Is the CCSD density matrix that of any state? Dimethyl peroxide (CH₃OOCH₃) with C1–H1 and C2–H6 at 1.9 Å, (8e, 8o)

The model geometry is C2, with these bond lengths in Å: C1–O1, C2–O2 1.40; O1–O2 1.42; C1–H1, C2–H6 1.10; C1–H2, C2–H5 1.09; C1–H3, C2–H4 1.09. Angles: O2–O1–C1 110°, H1–C1–O1 112°, H2–C1–O1 111°, H3–C1–O1 104°. Dihedrals: C2–O2–O1–C1 113°, O2–O1–C1–H1 −63°, H2–C1–O1–O2 60°, H3–C1–O1–O2 179°. From there C1–H1 and C2–H6 are set to 1.9 Å, the pieces moving rigidly. H is the Coulomb Hamiltonian of 8 electrons in the 8 natural orbitals of a ¹A CASSCF/6-31G solution, with 13 inner orbitals (7 a, 6 b) kept full. This finite model is defined by its integrals in double precision, and its lower bounds say nothing about the continuum.

Orbitals (C2 labels; main atomic weights):
1 (b): σ(C1–H3, C2–H4); C 2p 43%, H3/H4 1s 41%
2 (a): σ(C1–H3, C2–H4); C 2p 43%, H3/H4 1s 43%
3 (a): σ(C1–H1, C2–H6); H1/H6 1s 55%, C 2p 37%
4 (b): σ(C1–H1, C2–H6); H1/H6 1s 47%, C 2p 43%
5 (a): σ*(C1–H1, C2–H6); H1/H6 1s 45%, C 2p 42%
6 (b): σ*(C1–H1, C2–H6); H1/H6 1s 52%, C 2p 37%
7 (b): σ*(C1–H3, C2–H4); H3/H4 1s 57%, C 2p 29%
8 (a): σ*(C1–H3, C2–H4); H3/H4 1s 55%, C 2p 30%

The determinant Φ with occupations |22220000⟩ lies at −228.4564 hartree. E is H's lowest singlet eigenvalue, in millihartree (mEh) from there, and −E will be called the correlation energy. Which positivity conditions do the CCSD moments break, and does that take the CCSD energy below E?

Energy bounds are rounded outwards (lower ones down, upper ones up), and the Hartree–Fock, MP2, CCSD and CCSD(T) energies towards E. The bounds' gaps, and the percentages that follow, come from the printed numbers.

⟨H⟩ is linear in the one- and two-electron density matrices (the moments), so its minimum under conditions that every state obeys is a lower bound, here certified in interval arithmetic. The minimizing moments are called the optimum. With annihilators a, occupations n = a†a and their total N, ⟨B†B⟩ ≥ 0 for any linear combination B of monomials aa (D), a†a† (Q) or a†a (G). For aaa (T1) or a†aa (T2), the three-electron terms cancel in ⟨B†B + BB†⟩ ≥ 0. The moments are spin-invariant, and obey the sum rules ⟨X(N − 8)⟩ = ⟨XS_z⟩ = 0 for X = 1 or a†a.

Full CI (900 ¹A functions) gives a state Ψ with the leading weights |22220000⟩ 0.821, |22111100⟩ 0.075, |22202000⟩ 0.022, |22200200⟩ 0.020, |22022000⟩ 0.018, |22020200⟩ 0.015. Ψ proves E ≤ −143.551 and is numerically exact, so a lower bound's gap to that is its own slack. MP2, CCSD (iterated from the CISD amplitudes) and CCSD(T) are floating-point values for the same H, on the restricted Hartree–Fock solution that Φ relaxes to. Its HOMO–LUMO gap is 0.51 hartree. In mEh from Φ, it lies at −0.340, MP2 at −83.808, CCSD at −143.023 and CCSD(T) at −143.356.

The CCSD moments are symmetrized matrix elements between its left (Λ) and right states. They obey the sum rules and give its energy, but since the two states differ, squares need not be positive. Like the optima, they are uncertified. In this selection, n with no arrow counts both spins, and S is an orbital's spin.
rounded mean of | Ψ | CCSD | DQG+T1+T2 | DQG
n₁ | 1.980 | 1.981 | 1.980 | 1.979
n₂ | 1.980 | 1.980 | 1.980 | 1.977
n₃ | 1.839 | 1.841 | 1.839 | 1.839
n₄ | 1.821 | 1.822 | 1.821 | 1.817
n₅ | 0.176 | 0.174 | 0.176 | 0.179
n₆ | 0.164 | 0.163 | 0.165 | 0.166
n₇ | 0.020 | 0.020 | 0.020 | 0.021
n₈ | 0.020 | 0.019 | 0.020 | 0.021
a†₅↑a†₅↓a₄↓a₄↑ | −0.149 | −0.150 | −0.148 | −0.155
a†₆↑a†₆↓a₄↓a₄↑ | −0.142 | −0.140 | −0.141 | −0.143
a†₅↑a†₅↓a₃↓a₃↑ | −0.136 | −0.134 | −0.136 | −0.135
S₅·S₆ | −0.057 | −0.062 | −0.057 | −0.053
S₃·S₄ | −0.057 | −0.062 | −0.057 | −0.053

An eigenvalue is the least value of a condition's mean square over B with coefficients of norm 1. For the CCSD moments:
condition | eigenvalue | its operator B
D | −0.00024 | 0.95 a₆↓a₆↑ + 0.14 a₄↓a₄↑ + 0.13 a₃↓a₃↑ − 0.12 a₈↓a₅↑ + 0.12 a₈↑a₅↓ + …
Q | −0.00038 | 0.97 a†₃↑a†₃↓ + 0.14 a†₅↑a†₅↓ + 0.13 a†₆↑a†₆↓ + …
G | −0.00059 | 0.60 a†₃↑a₆↑ + 0.60 a†₃↓a₆↓ + 0.21 a†₄↑a₅↑ + 0.21 a†₄↓a₅↓ + 0.19 a†₂↑a₇↑ + …
T1 | above −10⁻⁵ | –
T2 | −0.0026 | 0.35 n₆↑a₄↑ + 0.34 n₆↓a₄↑ + 0.30 n₅↓a₄↑ + 0.29 n₅↑a₄↑ + 0.24 a†₆↓a₅↓a₃↑ + …

CCSD violates D, for example on orbitals 3, 4 [σ(C1–H1, C2–H6)] and 6 [σ*(C1–H1, C2–H6)]. Take B₁ = a₃↓a₃↑, B₂ = a₄↓a₄↑ and B₃ = a₆↓a₆↑.
rounded mean of | Ψ | CCSD
B₁†B₁ = n₃↑n₃↓ | 0.88053 | 0.87811
B₂†B₂ = n₄↑n₄↓ | 0.87101 | 0.86843
B₃†B₃ = n₆↑n₆↓ | 0.04302 | 0.03909
B₁†B₂ = a†₃↑a†₃↓a₄↓a₄↑ | 0.03825 | 0.04157
B₁†B₃ = a†₃↑a†₃↓a₆↓a₆↑ | −0.12671 | −0.12762
B₂†B₃ = a†₄↑a†₄↓a₆↓a₆↑ | −0.14164 | −0.14008
For B = 5B₁ + 6B₂ + 37B₃, the last column gives ⟨B†B⟩ = 25×0.87811 + 36×0.86843 + 1369×0.03909 + 60×0.04157 − 370×0.12762 − 444×0.14008 = −0.19028, against 4.78813 in Ψ.

CCSD violates Q, for example on orbitals 3 [σ(C1–H1, C2–H6)] and 5, 6 [σ*(C1–H1, C2–H6)]. Take B₁ = a†₆↑a†₆↓, B₂ = a†₅↑a†₅↓ and B₃ = a†₃↑a†₃↓.
rounded mean of | Ψ | CCSD
B₁†B₁ = (1−n₆↑)(1−n₆↓) = 1 − n₆↑ − n₆↓ + n₆↑n₆↓ | 0.8786 | 0.8761
B₂†B₂ = (1−n₅↑)(1−n₅↓) = 1 − n₅↑ − n₅↓ + n₅↑n₅↓ | 0.8727 | 0.8702
B₃†B₃ = (1−n₃↑)(1−n₃↓) = 1 − n₃↑ − n₃↓ + n₃↑n₃↓ | 0.0412 | 0.0372
B₁†B₂ = a₆↓a₆↑a†₅↑a†₅↓ = a†₅↑a†₅↓a₆↓a₆↑ | 0.0384 | 0.0418
B₁†B₃ = a₆↓a₆↑a†₃↑a†₃↓ = a†₃↑a†₃↓a₆↓a₆↑ | −0.1267 | −0.1276
B₂†B₃ = a₅↓a₅↑a†₃↑a†₃↓ = a†₃↑a†₃↓a₅↓a₅↑ | −0.1362 | −0.1344
For B = B₁ + B₂ + 7B₃, the last column gives ⟨B†B⟩ = 0.8761 + 0.8702 + 49×0.0372 + 2×0.0418 − 14×0.1276 − 14×0.1344 = −0.0153, against 0.1663 in Ψ.

CCSD violates G, for example on orbitals 3, 4 [σ(C1–H1, C2–H6)] and 5, 6 [σ*(C1–H1, C2–H6)]. Take B₁ = a†₆↑a₃↓, B₂ = a†₅↑a₄↓ and B₃ = a†₃↑a₆↓.
rounded mean of | Ψ | CCSD
B₁†B₁ = n₃↓(1−n₆↑) = n₃↓ − n₃↓n₆↑ | 0.88053 | 0.87846
B₂†B₂ = n₄↓(1−n₅↑) = n₄↓ − n₄↓n₅↑ | 0.87284 | 0.87068
B₃†B₃ = (1−n₃↑)n₆↓ = n₆↓ − n₃↑n₆↓ | 0.04308 | 0.03949
B₁†B₂ = a†₃↓a₆↑a†₅↑a₄↓ = −a†₃↓a†₅↑a₆↑a₄↓ | 0.03932 | 0.04304
B₁†B₃ = a†₃↓a₆↑a†₃↑a₆↓ = −a†₃↑a†₃↓a₆↓a₆↑ | 0.12671 | 0.12762
B₂†B₃ = a†₄↓a₅↑a†₃↑a₆↓ = −a†₃↑a†₄↓a₆↓a₅↑ | 0.14209 | 0.14143
For B = 6B₁ + 7B₂ − 44B₃, the last column gives ⟨B†B⟩ = 36×0.87846 + 49×0.87068 + 1936×0.03949 + 84×0.04304 − 528×0.12762 − 616×0.14143 = −0.14836, against 6.74368 in Ψ.

The lower bounds L are:
conditions | L | gap over −E | seconds
DQ | −1301.713 | 807% | 0.2
DQG | −147.280 | 2.6% | 0.4
DQG+T1 | −144.305 | 0.53% | 0.7
DQG+T1+T2 | −143.607 | 0.039% | 6.2
Each comes with an identity ⟨H⟩ − L = a sum of squares, which holds for any moments that obey the sum rules. Split by condition, the certificates found give, in mEh:
certificate | moments | D | Q | G | T1 | T2 | rounding | ⟨H⟩ − L
DQ | Ψ | 570.536 | 587.625 | – | – | – | 0.001 | 1158.162
DQ | CCSD | 571.429 | 587.262 | – | – | – | −0.001 | 1158.690
DQG | Ψ | 0.769 | 0.212 | 2.747 | – | – | 0.001 | 3.729
DQG | CCSD | 0.654 | 0.198 | 3.405 | – | – | 0.000 | 4.257
DQG+T1 | Ψ | 0.009 | 0.019 | 0.557 | 0.168 | – | 0.001 | 0.754
DQG+T1 | CCSD | 0.001 | −0.004 | 0.936 | 0.350 | – | −0.001 | 1.282
DQG+T1+T2 | Ψ | 0.000 | 0.000 | 0.021 | 0.006 | 0.028 | 0.001 | 0.056
DQG+T1+T2 | CCSD | 0.005 | 0.005 | 0.094 | 0.051 | 0.430 | −0.001 | 0.584

CCSD is at least 0.528 mEh above E (about 0.37% of −E), although no state has its moments. CCSD(T) is at least 0.195 mEh above E (about 0.14% of −E). MP2 is at least 59.743 mEh above E (about 42% of −E).